Three bosons in a quartic double well, in one dimension

Three bosons (ħ = m = 1) move in the continuum on the whole line, in the potential v(x) = 0.25x⁴ − 2x². They have the softened dipolar repulsion w(r) = 0.5/(r² + 0.5625)^(3/2). E is the lowest level, and E′ the second level.

Bounds, including those on v, orbital energies and Onsager's cost, are rounded outwards (lower ones down, upper ones up). Tabulated gaps come from the printed numbers.

Cutting the line at ±5 with Neumann conditions can only lower E, and v ≥ 106.250 outside. With one, two or three particles out there, their repulsion dropped and the rest bounded as below, the energy is at least −5.302 + 106.250 = 100.948, −2.662 + 2 × 106.250 = 209.838 or 3 × 106.250 = 318.750. So a lower bound for |x| < 5 holds on the whole line, up to 100.948.

Inside the cuts, orbitals 1 to 5 have energies of at least −2.662, −2.652, −0.511, −0.181, 1.169. Dropping w gives E ≥ −3 × 2.662 = −7.986.

Onsager: w is positive definite, so the three particles with countercharges 1, 0.2 and 1 at −2, 0 and 2 have energy ≥ 0, self-terms included. In place of their repulsion, v gains w(|x + 2|) + 0.2w(|x|) + w(|x − 2|), at a cost of ½(3 + 1² + 0.2² + 1²)w(0) + 0.4w(2) + w(4) ≤ 3.015. The new levels inside the cuts give E ≥ −3 × 1.808 − 3.015 = −8.439, worse than dropping w.

A preliminary trial state gives E ≤ −7.24. Bazley's inequality w ≥ P[P(w + c)⁻¹P]⁻¹P − c holds for any projection P and shift c > 0. If P keeps the orbital products with energy under the cutoff −7.24 + 3c, all others stay at or above −7.24, and a finite matrix gives the bound. Projected singly, the pairs in the orbitals (1,1,1), even or odd under exchange, would trade means for harmonic means:
pair | number | ⟨w⟩ | 1/⟨1/(w + 0.5)⟩ − 0.5
(1,1) even | 3 | 0.371 | 0.202
First order is about −7.986 + 3 × 0.371 ≈ −6.873. The cutoff −5.74 keeps seven states and gives −7.336. The best trial state's main configurations in the first eight orbitals have these uncertified weights.
orbitals | energy | in that matrix's lowest state | in the best trial state
(1,1,1) | −3 × 2.662 = −7.986 | 0.7569 | 0.7522
(1,2,2) | −2.662 − 2 × 2.652 = −7.966 | 0.2416 | 0.2414
(2,2,3) | −2 × 2.652 − 0.511 = −5.815 | 0.0010 | 0.0015
(1,1,3) | −2 × 2.662 − 0.511 = −5.835 | 0.0005 | 0.0009
(2,3,4) | −2.652 − 0.511 − 0.181 = −3.344 | left out | 0.0008
(2,2,5) | −2 × 2.652 + 1.169 = −4.135 | left out | 0.0006
(1,1,5) | −2 × 2.662 + 1.169 = −4.155 | left out | 0.0006
all others | – | under 0.0005 | 0.0020

Rayleigh–Ritz with walls at ±5 gives upper bounds, and gaps are relative to w's effect, 0.737.
c | cutoff | Neumann states | lower | upper | gap | time
0.5 | −5.74 | 7 | −7.34 | −7.22 | 16% | 40 ms
1.5 | −2.74 | 22 | −7.268 | −7.241 | 3.7% | 40 ms
3 | 1.76 | 53 | −7.2538 | −7.2474 | 0.87% | 60 ms
5 | 7.76 | 129 | −7.2501 | −7.2487 | 0.19% | 0.12 s
10 | 22.76 | 433 | −7.249172 | −7.249079 | 0.013% | 0.17 s
20 | 52.76 | 1559 | −7.249113 | −7.249101 | 0.0016% | 2.3 s
At the fixed cutoff 22.76, c = 0.5 gives −7.250019, c = 5 gives −7.249247, c = 10 gives −7.249172 and c = 11 gives only the omitted states' 22.76 − 3 × 11 = −10.24. Altogether −7.249113 ≤ E ≤ −7.249101. Even without w, the enclosures of the orbital energies would leave a gap of 8.2×10⁻⁶.

The same method encloses the other states.
state | bound without w (inside the cuts) | main orbitals and weight | lower | upper | minus E
second level | −7.976 | (2,2,2), 74% | −7.216256 | −7.216244 | [0.032845, 0.032869]
third level | −7.966 | (1,2,2), 73% | −5.869923 | −5.869886 | [1.379178, 1.379227]

Other repulsions give:
w | E | E′ − E
0.05/(r² + 0.5625)^(3/2) | [−7.90481, −7.90479] | [0.02036, 0.02040]
0.125/(r² + 0.5625)^(3/2) | [−7.79261, −7.79259] | [0.02207, 0.02212]
0.25/(r² + 0.5625)^(3/2) | [−7.60830, −7.60825] | [0.02514, 0.02524]
0.75/(r² + 0.5625)^(3/2) | [−6.90377, −6.90361] | [0.04284, 0.04317]